A particle in a floor plan of ten rectangles

· · A · ·
B C D E ·
F G H I J

The columns are 1, 4, 3, 2 and 1 wide, and the rows, from the top, 2, 1 and 4 high. Bound the lowest eigenvalue λ of the continuum −∇² in the lettered region, with ψ = 0 on its walls. Where is the coarse lower bound's slack?

Bounds are rounded outwards (lower ones down, upper ones up). Gaps come from the printed bounds.

Enlarging the region lowers λ, so the enclosing 11×7 box gives λ ≥ π²(1/121 + 1/49) ≥ 0.2829. Rounding it into a disc of the same area 60 also lowers it (Faber–Krahn), so λ ≥ 2.4048²π/60 ≥ 0.3028. Along a wall-to-wall chord of length ℓ, the kinetic energy is at least π²/ℓ² per unit probability. Summed over the axis-parallel chords through a point, 1/ℓ² is 1/121 + 1/49 = 170/5929 in H; 1/100 + 1/49 = 149/4900 in D; 1/121 + 1/25 = 146/3025 in F, G and I; 1/100 + 1/25 = 1/20 in B, C and E; 1/121 + 1/16 = 137/1936 in J; 1/49 + 1/9 = 58/441 in A. So λ ≥ 170π²/5929 ≥ 0.2829.

The inscribed 10×5 rectangle BCDEFGHI gives λ ≤ π²/20 ≤ 0.4935. A better trial state mixes the normalized ground states of three rectangles, each extended by zero: u₁ on BCDEFGHI (10×5, level 0.4935), u₂ on FGHIJ (11×4, level 0.6985) and u₃ on ADH (3×7, level 1.299). Where they overlap, (∫uᵢuⱼ, ∫∇uᵢ·∇uⱼ) is (0.916, 0.437) for u₁u₂; (0.522, 0.157) for u₁u₃; (0.436, 0.124) for u₂u₃. These are rounded to the safe side, and ψ = 20u₁ + u₂ + 2u₃ has ∫ψ² ≥ 485.144 and ∫|∇ψ|² ≤ 233.8305, so λ ≤ 0.4820.

Hersch's method gives each shared edge its own number p, and adds p∫ψ² over that edge to the energy on one side and −p∫ψ² on the other, which changes nothing in total. Each rectangle then separates into intervals with these Robin coefficients at their ends (∞ at walls), and λ is at least the lowest rectangle's level. The table gives each interval's two coefficients and its ground state, with rounded constants and coordinates measured within the rectangle, and adds up the exact levels, each rounded down.

rectangle | x ends: ground state | y ends: ground state | level ≥
A | (∞, ∞): sin(πx/3) | (−0.88, ∞): sinh(0.815(2−y)) | 1.096 − 0.665 = 0.431
B | (∞, −0.68): sin(0.949x) | (−1.15, ∞): sinh(0.681(1−y)) | 0.900 − 0.464 = 0.436
C | (0.68, −0.49): sinh(0.487x + 0.90) | (−0.77, ∞): sin(0.812(1−y)) | −0.237 + 0.659 = 0.422
D | (0.49, 0.73): cos(0.551x − 0.73) | (−0.39, 0.88): sin(0.355(1−y) + 0.38) | 0.303 + 0.126 = 0.429
E | (−0.73, ∞): sinh(0.615(2−x)) | (−0.71, ∞): sin(0.906(1−y)) | −0.379 + 0.821 = 0.442
F | (∞, −1): x | (∞, 1.15): sin(0.656y) | 0.430
G | (1, −0.13): sin(0.199x + 0.20) | (∞, 0.77): sin(0.617y) | 0.039 + 0.380 = 0.419
H | (0.13, 0.29): cos(0.350x − 0.36) | (∞, 0.39): sin(0.547y) | 0.122 + 0.299 = 0.421
I | (−0.29, 1.06): sin(0.226(2−x) + 0.21) | (∞, 0.71): sin(0.608y) | 0.051 + 0.370 = 0.421
J | (−1.06, ∞): sinh(0.427(1−x)) | (∞, ∞): sin(πy/4) | −0.183 + 0.616 = 0.433

Hence λ ≥ 0.419, set by G. Subdividing tightens this. Each row below uses the optimal p on its grid for the lower bound, and Rayleigh–Ritz with piecewise biquadratic functions for the upper one. Graded parts grow as 1:3:5:… from both ends.

parts per side | numbers p | functions | lower | upper | gap/upper | time
1 | 12 | 25 | 0.422 | 0.444 | 5.0% | 5 ms
2 equal | 64 | 129 | 0.426 | 0.440 | 3.2% | 10 ms
4 equal | 288 | 577 | 0.4317 | 0.4381 | 1.5% | 20 ms
8 equal | 1216 | 2433 | 0.4347 | 0.4375 | 0.64% | 0.2 s
8 graded | 1216 | 2433 | 0.4359 | 0.4373 | 0.32% | 90 ms
16 graded | 4992 | 9985 | 0.43680 | 0.43718 | 0.087% | 0.4 s

The certificate's 0.419 closes 86% of the gap between Faber–Krahn's 0.3028 and the upper bound 0.43718.

With undivided rectangles, the best p makes all 10 levels equal, and their Lagrange multipliers act as probabilities. On the best trial state the 10 inequalities have a total slack of 0.43718 − 0.422 ≈ 0.015. The shares, uncertified, are:

rectangle | multiplier | trial probability | slack
H | 46.8% | 47.8% | 9.8%
G | 29.8% | 31.7% | 2.1%
I | 10.3% | 9.6% | 10.3%
D | 8.0% | 6.5% | 53.2%
C | 1.8% | 1.9% | 8.2%
A | 1.9% | 1.3% | 8.8%
E | 0.7% | 0.6% | 5.3%
J | 0.4% | 0.3% | 2.0%
the other two together | 0.3% | 0.3% | 0.3%